The equation of state of the Kondo lattice model on the zigzag ladder

Spin-½ electrons move on an infinite one-dimensional lattice. Each site i also has a localized spin ½, labelled i′. The bonds are of two types:
  α (first neighbours): j–(j+1), with t = 1
  β (second neighbours): j–(j+2), with t = −1
Each site has four bonds.

  H = −Σ_bonds t T_ij + Σ_sites J_K S_i·S_i′,

with T_ij = Σ_σ (c†_iσ c_jσ + h.c.), n_i = n_i↑ + n_i↓ and S_i the spin at i. Here J_K = 6. Let e(n) be the ground-state energy per site at n electrons per site. What do bounds on it prove about the chemical potential, the charge gap at n = 1 and phase separation?

Bounds are rounded outwards (lower ones down, upper ones up), and the lines' intercepts down; a tiny safety margin can shift even round values. Percentages come from the printed numbers.

Lower bounds come from Anderson's argument. In a symmetry-averaged state equivalent terms have equal means, so one cell of H − μ Σ n_i has the same mean as any cluster operator h with the same total coefficient for each type of term. That mean is at least the lowest level of h over all particle numbers. The coefficients are optimized on the sites 0 1 2, and then on 0 1 2 3 4, there with T_ij and S_i·S_j allowed on further pairs, in 3 s a point. Upper bounds are from matrix-product states of bond dimension up to 56. The gap between the two is given relative to the energy that the upper bound gains over uncorrelated sites, filled at random so as to minimize just the on-site terms.

At n = 1, with sites numbered from 1 as listed, the coefficients on three sites, at μ = 0.28, round to
  h = −(T_12 + T_23)/2 + T_13 + 6(S_1·S_1′ + S_3·S_3′)/2 − 0.32(n_1 + n_3)/2 + 0.04 n_2.
With 0, 1, 2, … electrons the lowest levels are about 0.00, −3.11, −5.233, −5.238, −5.218, −3.49, −0.56. The proved minimum gives e ≥ −5.2385 + 0.28 ≥ −4.959.

The table's other lower bounds, including all those on 5 sites, come from separate certificates that are not shown. Unless stated otherwise, what follows uses the better lower bound in each row. Each certificate holds at every density, as a line of slope μ below e(n).
n | lower bound, 3 sites | lower bound, 5 sites | upper bound | uncorrelated sites | gap | the better bound's line
1/3 | −2.196 | −2.036 | −1.953 | −1.500 | 18% | −0.141 − 5.685n
1/2 | −3.118 | −2.909 | −2.812 | −2.250 | 17% | −0.489 − 4.84n
2/3 | −3.979 | −3.678 | −3.580 | −3.000 | 17% | −0.814 − 4.297n
3/4 | −4.234 | −4.024 | −3.918 | −3.375 | 20% | −1.032 − 3.99n
1 | −4.959 | −4.728 | −4.721 | −4.500 | 3.2% | −4.832 + 0.104n
4/3 | −3.892 | −3.658 | −3.524 | −3.000 | 26% | −8.477 + 3.614n
3/2 | −3.218 | −2.971 | −2.834 | −2.250 | 23% | −9.783 + 4.541n
5/3 | −2.471 | −2.174 | −2.077 | −1.500 | 17% | −10.678 + 5.102n
7/4 | −1.854 | −1.738 | −1.650 | −1.125 | 17% | −11.229 + 5.423n
Exactly, e(0) = 0 and e(2) = 0.

Since e is convex, its slopes on either side of n lie between those of any chords to a lower and a higher density. The best chords give:
  n = 1/3: μ ≥ (−2.036 − 0)/(1/3) ≥ −6.11 and μ ≤ (−2.812 + 2.036)/(1/6) ≤ −4.65
  n = 1/2: μ ≥ (−2.909 + 1.953)/(1/6) ≥ −5.74 and μ ≤ (−3.918 + 2.909)/0.25 ≤ −4.03
  n = 2/3: μ ≥ (−3.678 + 1.953)/(1/3) ≥ −5.18 and μ ≤ (−4.721 + 3.678)/(1/3) ≤ −3.12
  n = 3/4: μ ≥ (−4.024 + 2.812)/0.25 ≥ −4.85 and μ ≤ (−4.721 + 4.024)/0.25 ≤ −2.78
  n = 1: μ ≥ (−4.728 + 3.918)/0.25 ≥ −3.24 and μ ≤ (−3.524 + 4.728)/(1/3) ≤ 3.62
  n = 4/3: μ ≥ (−3.658 + 4.721)/(1/3) ≥ 3.18 and μ ≤ (−2.077 + 3.658)/(1/3) ≤ 4.75
  n = 3/2: μ ≥ (−2.971 + 4.721)/0.5 ≥ 3.50 and μ ≤ (−1.650 + 2.971)/0.25 ≤ 5.29
  n = 5/3: μ ≥ (−2.174 + 3.524)/(1/3) ≥ 4.05 and μ ≤ (−1.650 + 2.174)/(1/12) ≤ 6.29
  n = 7/4: μ ≥ (−1.738 + 2.834)/0.25 ≥ 4.38 and μ ≤ (0 + 1.738)/0.25 ≤ 6.96
The charge gap at n = 1, the jump of the slope, is at most 3.62 + 3.24 = 6.86. Chords cannot show that it is positive.

If two densities coexist, e is linear between them. That rules out these pairs, and any that enclose them:
  0 and 1/2: mixed with weights 1/3 and 2/3, they have energy at least −1.940, but e(1/3) ≤ −1.953;
  1/2 and 1: mixed with weights 1/2 and 1/2, they have energy at least −3.819, but e(3/4) ≤ −3.918;
  3/4 and 4/3: mixed with weights 4/7 and 3/7, they have energy at least −3.868, but e(1) ≤ −4.721;
  1 and 5/3: mixed with weights 1/2 and 1/2, they have energy at least −3.451, but e(4/3) ≤ −3.524;
  5/3 and 2: mixed with weights 3/4 and 1/4, they have energy at least −1.631, but e(7/4) ≤ −1.650.

At a given μ the density minimizes e − μn. A line a + sn and a trial value Φ of e − μn then require a + (s − μ)n ≤ Φ.
  At μ = −3.5 the state with n = 3/4 reaches −1.293, so n ≥ (−1.293 + 0.814)/(−4.297 + 3.5) ≥ 0.60 and n ≤ (−1.293 + 4.832)/(0.104 + 3.5) ≤ 0.99.
  At μ = −1 the state with n = 1 reaches −3.721, so n ≥ (−3.721 + 1.032)/(−3.99 + 1) ≥ 0.89 and n ≤ (−3.721 + 4.832)/(0.104 + 1) ≤ 1.01.
  At μ = 1 the state with n = 1 reaches −5.721, so n ≥ (−5.721 + 4.832)/(0.104 − 1) ≥ 0.99 and n ≤ (−5.721 + 8.477)/(3.614 − 1) ≤ 1.06.
  At μ = 3 the state with n = 1 reaches −7.721, so n ≥ (−7.721 + 4.832)/(0.104 − 3) ≥ 0.99 and n ≤ (−7.721 + 8.477)/(3.614 − 3) ≤ 1.24.